Spectral gap of a quantum tree with ten vertices and nine wires

The wires are BC, CE, EF of length 1; AB, BI, CD, EG, FH, FJ of length 2. The Hamiltonian is −d²/dx², with ψ continuous and outgoing slopes that add up to zero at each vertex, so λ₁ = 0. Bound the gap λ₂. Which wire's length matters most?

Bounds are rounded outwards (lower ones down, upper ones up). Percentages and ratios come from the printed bounds.

Cutting any wire disconnects the graph, so rearrangement compares it only with an interval of the same length 15 (Nicaise): λ₂ ≥ π²/225 ≥ 0.0438.

From above, take ψ linear on each wire, with A = 10, B = 8, C = 3, D = 4, E = −3, F = −8, G = −4, H = −10, I = 10, J = −10.

wire | ℓ | ∫ψ′² | ∫ψ | ∫ψ²
AB | 2 | 2 | 18 | 488/3
BC | 1 | 25 | 11/2 | 97/3
BI | 2 | 2 | 18 | 488/3
CD | 2 | 1/2 | 7 | 74/3
CE | 1 | 36 | 0 | 3
EF | 1 | 25 | −11/2 | 97/3
EG | 2 | 1/2 | −7 | 74/3
FH | 2 | 2 | −18 | 488/3
FJ | 2 | 2 | −18 | 488/3
all | 15 | 95 | 0 | 2303/3

Its mean is zero, so λ₂ ≤ 95/(2303/3) = 285/2303 ≤ 0.1238.

On all such functions, ∫ψ′² − 0.123∫ψ² has the diagonal (0.418, 1.795, 2.336, 0.418, 2.336, 1.795, 0.418, 0.418, 0.418, 0.418) and the off-diagonals −1.0205 for ℓ = 1 and −0.541 for ℓ = 2. Of its pivots 0.418, 1.09, 1.38, 0.207, 0.815, 0.517, −0.830, 0.458, 0.455, 0.0030, one is negative, so these functions' gap exceeds 0.123. The rest of a general ψ vanishes at the vertices, adds its energy without a cross term, and costs at least π²/4. By Cauchy–Schwarz, 1/λ₂ ≤ 1/0.123 + 4/π², so λ₂ ≥ 0.1171. Dividing the wires into equal elements, the same two arguments give:

length | nodes | lower | upper | width/upper | time
1 | 16 | 0.1185 | 0.1201 | 1.3% | 1 ms
1/2 | 31 | 0.11875 | 0.11912 | 0.31% | 2 ms
1/4 | 61 | 0.118805 | 0.118895 | 0.076% | 4 ms
1/8 | 121 | 0.118816 | 0.118840 | 0.020% | 8 ms

On a wire of length ℓ, a solution of energy k² is fixed by its end values, which allows an exact count. The number of levels below k² is Σ⌊kℓ/π⌋ plus the number of negative Gaussian pivots of the vertex matrix with diagonal Σ cot kℓ and off-diagonals −1/sin kℓ.

Here every kℓ is below π, so only the pivots count.

k | pivots, A to J | count
0.3447 | 1.21, 3.17, 4.02, 0.599, 2.38, 1.53, −2.34, 1.33, 1.32, 6.5×10⁻⁵ | 1
0.34471 | 1.21, 3.17, 4.02, 0.599, 2.38, 1.53, −2.34, 1.33, 1.32, −9.5×10⁻⁵ | 2

The count alone gives 0.1188180 ≤ λ₂ ≤ 0.1188250, and its lower bound is 2.7 times the first one.

Shortening a wire cannot lower λ₂. Here each in turn loses a length of 1/2.

wire | trial ψ at its vertices | new λ₂ ≥ | new λ₂ ≤ | change of midpoint
CE | 3, −3 | 0.14437 | 0.14438 | +22%
BC | 8, 3 | 0.13592 | 0.13593 | +14%
EF | −3, −8 | 0.13592 | 0.13593 | +14%
AB | 10, 8 | 0.12612 | 0.12613 | +6.1%
BI | 8, 10 | 0.12612 | 0.12613 | +6.1%
FH | −8, −10 | 0.12612 | 0.12613 | +6.1%
FJ | −8, −10 | 0.12612 | 0.12613 | +6.1%
CD | 3, 4 | 0.11980 | 0.11981 | +0.83%
EG | −3, −4 | 0.11980 | 0.11981 | +0.83%

Among these, the largest rise is 22%, for CE.